Ground-state bootstrap of a triangle of quartic oscillators

On the whole of ℝ³, with ħ = 1, H = ½(p_x² + p_y² + p_z²) + V and
  V = (x⁴ + y⁴ + z⁴) + 2(x² − y²)² + 0.5[(x − z)² + (y − z)²].
Bound the ground energy E₀ on both sides.

Bounds, including derived ones, are rounded outwards (lower ones down, upper ones up). Widths, growth factors and percentages come from the printed numbers, and keep two significant digits.

Expanded, V = 3x⁴ − 4x²y² + 3y⁴ + z⁴ + 0.5x² − xz + 0.5y² − yz + z². The ground state is invariant under (x, y, z) → (−x, −y, −z) and (x, y) → (y, x). The partial derivatives of V are
  V_x = 12x³ − 8xy² + x − z
  V_y = −8x²y + 12y³ + y − z
  V_z = 4z³ − x − y + 2z
Stationarity, ⟨[H, O]⟩ = 0, gives
  O = xp_x: ⟨p_x²⟩ = 12⟨x⁴⟩ − 8⟨x²y²⟩ + ⟨x²⟩ − ⟨xz⟩
  O = zp_z: ⟨p_z²⟩ = 4⟨z⁴⟩ − ⟨xz⟩ − ⟨yz⟩ + 2⟨z²⟩
  O = xp_z − zp_x: −12⟨x³z⟩ + 8⟨xy²z⟩ + 4⟨xz³⟩ − ⟨x²⟩ − ⟨xy⟩ + ⟨xz⟩ + ⟨z²⟩ = 0
  O = yp_z − zp_y: 8⟨x²yz⟩ − 12⟨y³z⟩ + 4⟨yz³⟩ − ⟨xy⟩ − ⟨y²⟩ + ⟨yz⟩ + ⟨z²⟩ = 0
So E₀ = ⟨ε⟩, with ε = 9x⁴ − 12x²y² + 9y⁴ + 3z⁴ + x² − 2xz + y² − 2yz + 2z².

Every state has ⟨O†O⟩ ≥ 0, and the ground state also has ⟨O†[H, O]⟩ ≥ 0, as O cannot lower its energy. For O = ∂_x + W, with a polynomial W, these are ⟨P⟩ ≥ 0 and ⟨N⟩ ≥ 0, where
  P = xV_x + W² − W_x, N = ½V_xx − 2WV_x + 0.5|∇W|², and likewise in the other variables.

From below:
  O = ∂_x + 1.5x − 0.3z: P₁ = 12x⁴ − 8x²y² + 3.25x² − 1.9xz + 0.09z² − 1.5
  O = ∂_y + 1.5y − 0.3z: P₂ = −8x²y² + 12y⁴ + 3.25y² − 1.9yz + 0.09z² − 1.5
  O = ∂_z − 0.3x − 0.3y + 1.7z: P₃ = 4z⁴ + 0.09x² + 0.18xy − 2.02xz + 0.09y² − 2.02yz + 4.89z² − 1.7
  ε − 0.5P₁ − 0.5P₂ − 0.5P₃ = 3x⁴ − 4x²y² + 3y⁴ + z⁴ − 0.67x² − 0.09xy − 0.04xz − 0.67y² − 0.04yz − 0.535z² + 2.35
This equals 1.97 + vᵀGv, where the positive pivots of G's Gaussian elimination show that it is a sum of squares:
  v = (z², yz, y², xz, xy, x², 1), G = [1, 0, −0.07, 0, 0.06, −0.07, −0.2675; 0, 0.14, 0, −0.06, −0.023, 0.02, −0.02; −0.07, 0, 3, 0.023, 0, −2.1, −0.335; 0, −0.06, 0.023, 0.14, −0.02, 0, −0.02; 0.06, −0.023, 0, −0.02, 0.2, 0, −0.045; −0.07, 0.02, −2.1, 0, 0, 3, −0.335; −0.2675, −0.02, −0.335, −0.02, −0.045, −0.335, 0.38], pivots ≈ 1.0, 0.14, 3.0, 0.11, 0.18, 1.5, 0.019
Hence E₀ ≥ 1.97.

From above:
  O = ∂_x + 4.4x: N₄ = −105.6x⁴ + 70.4x²y² + 9.2x² + 8.8xz − 4y² + 10.18
  O = ∂_y + 4.4y: N₅ = 70.4x²y² − 105.6y⁴ − 4x² + 9.2y² + 8.8yz + 10.18
  O = ∂_z + 2.7z: N₆ = −21.6z⁴ + 5.4xz + 5.4yz − 4.8z² + 4.645
  −ε − 0.12N₄ − 0.12N₅ − 0.19N₆ = 3.672x⁴ − 4.896x²y² + 3.672y⁴ + 1.104z⁴ − 1.624x² − 0.082xz − 1.624y² − 0.082yz − 1.088z² − 3.32575
This equals −4.8 + vᵀGv:
  v = (z², yz, y², xz, x², 1), G = [1.104, 0, −0.04, 0, −0.04, −0.544; 0, 0.08, 0, 0, 0, −0.041; −0.04, 0, 3.672, 0, −2.448, −0.812; 0, 0, 0, 0.08, 0, −0.041; −0.04, 0, −2.448, 0, 3.672, −0.812; −0.544, −0.041, −0.812, −0.041, −0.812, 1.47425], pivots ≈ 1.1, 0.080, 3.7, 0.080, 2.0, 0.031
Hence E₀ ≤ 4.8.

Give weight 1 to x, y and z and weight 2 to each momentum. Both conditions, for all O up to a total weight, and stationarity, for products of two such O, form a semidefinite program in the moments. Its least and greatest ⟨H⟩ bound E₀, and its duals are checked exactly. The width between the bounds is relative to the zero-point energy, E₀ − min V ≈ 2.86.

constraints | free moments | lower | upper | width | seconds
⟨V⟩ with position moments only | 13 | 0 | none | — | 0.03
weight 2, without ⟨O†[H, O]⟩ ≥ 0 | 12 | 2.04 | none | — | 0.03
weight 2 (13 operators) | 12 | 2.04 | 4.68 | 0.92 | 0.05
weight 3 (32 operators) | 32 | 2.8511 | 2.97 | 0.042 | 0.1
weight 4 (71 operators) | 65 | 2.86043 | 2.8630 | 9.0×10⁻⁴ | 0.7
weight 5 (140 operators) | 129 | 2.86057345 | 2.8605802 | 2.4×10⁻⁶ | 6
weight 6 (259 operators) | 225 | 2.86057439 | 2.86057445 | 2.1×10⁻⁸ | 85

Trial states give E₀ ≤ 2.892 (Hartree product) and E₀ ≤ 2.86057442 (24 oscillator states a variable). The bootstrap's upper bound passes the first at weight 4.

With constraints left out at weight 4, each bound's distance from the opposite end of the best interval, [2.86057439, 2.86057442], grows by the factor in brackets:

restriction | lower | upper
momenta appear in no product | 2.839 (×150) | 4.57 (×700)
no O above weight 2 mixes three variables | 2.86042 (×1.1) | 2.8631 (×1.0)
⟨O†[H, O]⟩ ≥ 0 only to weight 3, stationarity kept | 2.8511 (×66) | 2.97 (×45)
no O of weight 4 acts on x or y | 2.8519 (×60) | 2.952 (×38)
no O of weight 4 acts on z | 2.85965 (×6.4) | 2.874 (×5.5)

The same constraints bound other means. The further columns are uncertified.

mean of | certified at weight 4 | a loose optimum at weight 2, without ⟨O†[H, O]⟩ ≥ 0 | Hartree product state
x² | [0.2110, 0.2123] | 0.3448 | 0.21
z² | [0.23946, 0.23974] | 0.31 | 0.23
xy | [0.00358, 0.00387] | 0.021 | 0 within 10⁻⁴
yz | [0.02244, 0.02276] | 0.065 | 0 within 10⁻⁴
x⁴ | [0.12014, 0.12046] | 0.1189 | 0.11
p_x² | [1.2340, 1.2359] | 0.76 | 1.24

The loose optimum has ⟨x⁴⟩/⟨x²⟩² = 1.00, as if |x| took a single value, while the true ratio is in [2.665, 2.706]. The covariance of x and y is in [0.00358, 0.00387], so they are correlated. A Gaussian with variances 0.2, 0.2 and 0.23 gives E₀ ≤ 2.9422, above the best upper bound by 2.9% of the zero-point energy.